Cutting the dianion of o-divinylbenzene into fragments: lower bounds in the Hubbard model

The neutral parent is C₁₀H₁₀, with the SMILES C=Cc1ccccc1C=C. Its 10 carbons, numbered in that order, have one π orbital each, and the 10 bonds are 1–2–…–10 and 3–8. The Hamiltonian is H = −t Σ hᵢⱼ + U Σ nᵢ↑nᵢ↓, where hᵢⱼ = Σσ (c†ᵢσ cⱼσ + h.c.) hops along a bond. Here t = 1 and U = 8, so energies are in units of t.

We bound E₀, the lowest energy of this finite lattice model with 12 π electrons, using interacting pieces of at most six atoms.

Bounds are rounded outwards (lower ones down, upper ones up). Gaps and percentages come from the printed numbers.

From above, the best determinant found, with Sᶻ = 1, gives 11.578 and a Lanczos vector of spin 1 over 44,100 determinants gives E₀ ≤ 9.956, with a hopping energy of −7.87. For a lower bound, put xᵢ = nᵢ − 1 and qᵢ = xᵢ²/2. Since Σxᵢ = 2, the on-site terms equal 8Σqᵢ + 8, and any multiple μ(Σxᵢ − 2) can be subtracted. If H is cut into pieces, E₀ is at least the sum of their lowest eigenvalues, each taken over all electron numbers N and spins S (Anderson's bound).

Start with the stars (an atom and its neighbours). A piece that lies inside a larger one is dropped. Each term is shared equally among those of the eight pieces that contain it. Here μ = 3, which leaves a constant of 14. Like pieces share a row.

piece | how many | N, S | energy ≥
−h₁₂ − (1/2)h₂₃ + 8q₁ + 4q₂ + 2q₃ − 3x₁ − (3/2)x₂ − (3/4)x₃ | 2 | 4, 0 | −0.855
−(1/2)(h₂₃ + h₃₄ + h₃₈) + 4q₂ + 2(q₃ + q₈) + (8/3)q₄ − (3/2)x₂ − (3/4)(x₃ + x₈) − x₄ | 2 | 5, 1/2 | −0.861
−(1/2)(h₃₄ + h₄₅) + 2q₃ + (8/3)(q₄ + q₅) − (3/4)x₃ − (x₄ + x₅) | 2 | 4, 0 | −0.650
−(1/2)(h₄₅ + h₅₆) + (8/3)(q₄ + q₅ + q₆) − (x₄ + x₅ + x₆) | 2 | 4, 0 | −0.612

So E₀ ≥ 14 − 2×0.855 − 2×0.861 − 2×0.650 − 2×0.612 = 8.044. The pieces' ground states disagree: ⟨h₂₃⟩ is 0.61 in {2, 3, 4, 8} but 1.09 in {1, 2, 3} (the symmetry-averaged trial state has 0.80), and ⟨q₂⟩ is 0.053 in {2, 3, 4, 8} but 0.186 in {1, 2, 3} (the trial state has 0.116). Moving a little of a term to the piece where it contributes the higher energy raises the sum.

The next table tunes the shares, then adds a free-electron piece that spans the whole graph (its minimum is −Σ|one-electron levels|), and then lets overlapping pieces trade terms Sᵢ·Sⱼ, xᵢxⱼ and longer hops that cancel in the sum. Each entry has its own tuned μ. A linking piece is a bond that those rings miss, with its neighbours if that makes at most six.

pieces | how many | atoms in each | equal | tuned | free piece | trades | gap/hopping energy | seconds
bonds | 10 | 2 | 6.455 | 6.701 | 7.163 | 7.163 | 35% | 1.0
stars | 8 | 3–4 | 8.230 | 8.694 | 8.694 | 8.874 | 14% | 1.0
connected triples | 12 | 3 | 7.693 | 8.285 | 8.291 | 8.646 | 17% | 1.7
hexagons with linking pieces | 3 | 5–6 | 9.136 | 9.556 | 9.556 | 9.653 | 3.9% | 4.3
connected sets of four | 17 | 4 | 8.068 | 8.950 | 8.950 | 9.088 | 11% | 8.9
bonds with all their neighbours | 8 | 4–6 | 8.325 | 9.172 | 9.172 | 9.342 | 7.8% | 15

For the hexagons with linking pieces, the three steps remove 51%, 0% and 12% of the equal shares' gap.

Here is a whole certificate on the hexagons with linking pieces, with the shares from the column “trades” rounded. Here μ = 3.05, which leaves a constant of 14.1. One piece is left with no terms. Copies are images under the symmetry (1↔10, 2↔9, 3↔8, 4↔7, 5↔6). A piece's slack is its mean in the symmetry-averaged trial state less its bound.

piece | copies | N, S | energy ≥ | slack
−(h₁₂ + h₂₃) − 0.42h₃₄ − 0.36h₃₈ − 0.09h₄₈ + 8(q₁ + q₂) + 5.58q₃ + 0.49q₄ + 0.12q₈ − 3.05(x₁ + x₂) − 2.03x₃ − 0.09x₄ − 0.01x₈ − 0.28x₃x₄ − 0.12x₃x₈ − 0.25x₄x₈ + 0.19S₃·S₄ + 0.03S₃·S₈ + 0.08S₄·S₈ | 2 | 4, 0 | −1.294 | 0.101
−0.58(h₃₄ + h₇₈) + 0.09(h₃₇ + h₄₈) − 0.28h₃₈ − (h₄₅ + h₅₆ + h₆₇) + 2.3(q₃ + q₈) + 7.51(q₄ + q₇) + 8(q₅ + q₆) − 1.01(x₃ + x₈) − 2.96(x₄ + x₇) − 3.05(x₅ + x₆) + 0.28(x₃x₄ + x₇x₈) + 0.25(x₃x₇ + x₄x₈) + 0.24x₃x₈ − 0.19(S₃·S₄ + S₇·S₈) − 0.08(S₃·S₇ + S₄·S₈) − 0.06S₃·S₈ | 1 | 7, 1/2 | −1.870 | 0.112

So E₀ ≥ 14.1 − 2×1.294 − 1.870 = 9.642. The slacks of all copies add up to 0.314, which is this certificate's gap, and 64% of that lies in the piece on {1, 2, 3, 4, 8} and its image. The best entry in the table of all the cuts gives 9.653 ≤ E₀ ≤ 9.956.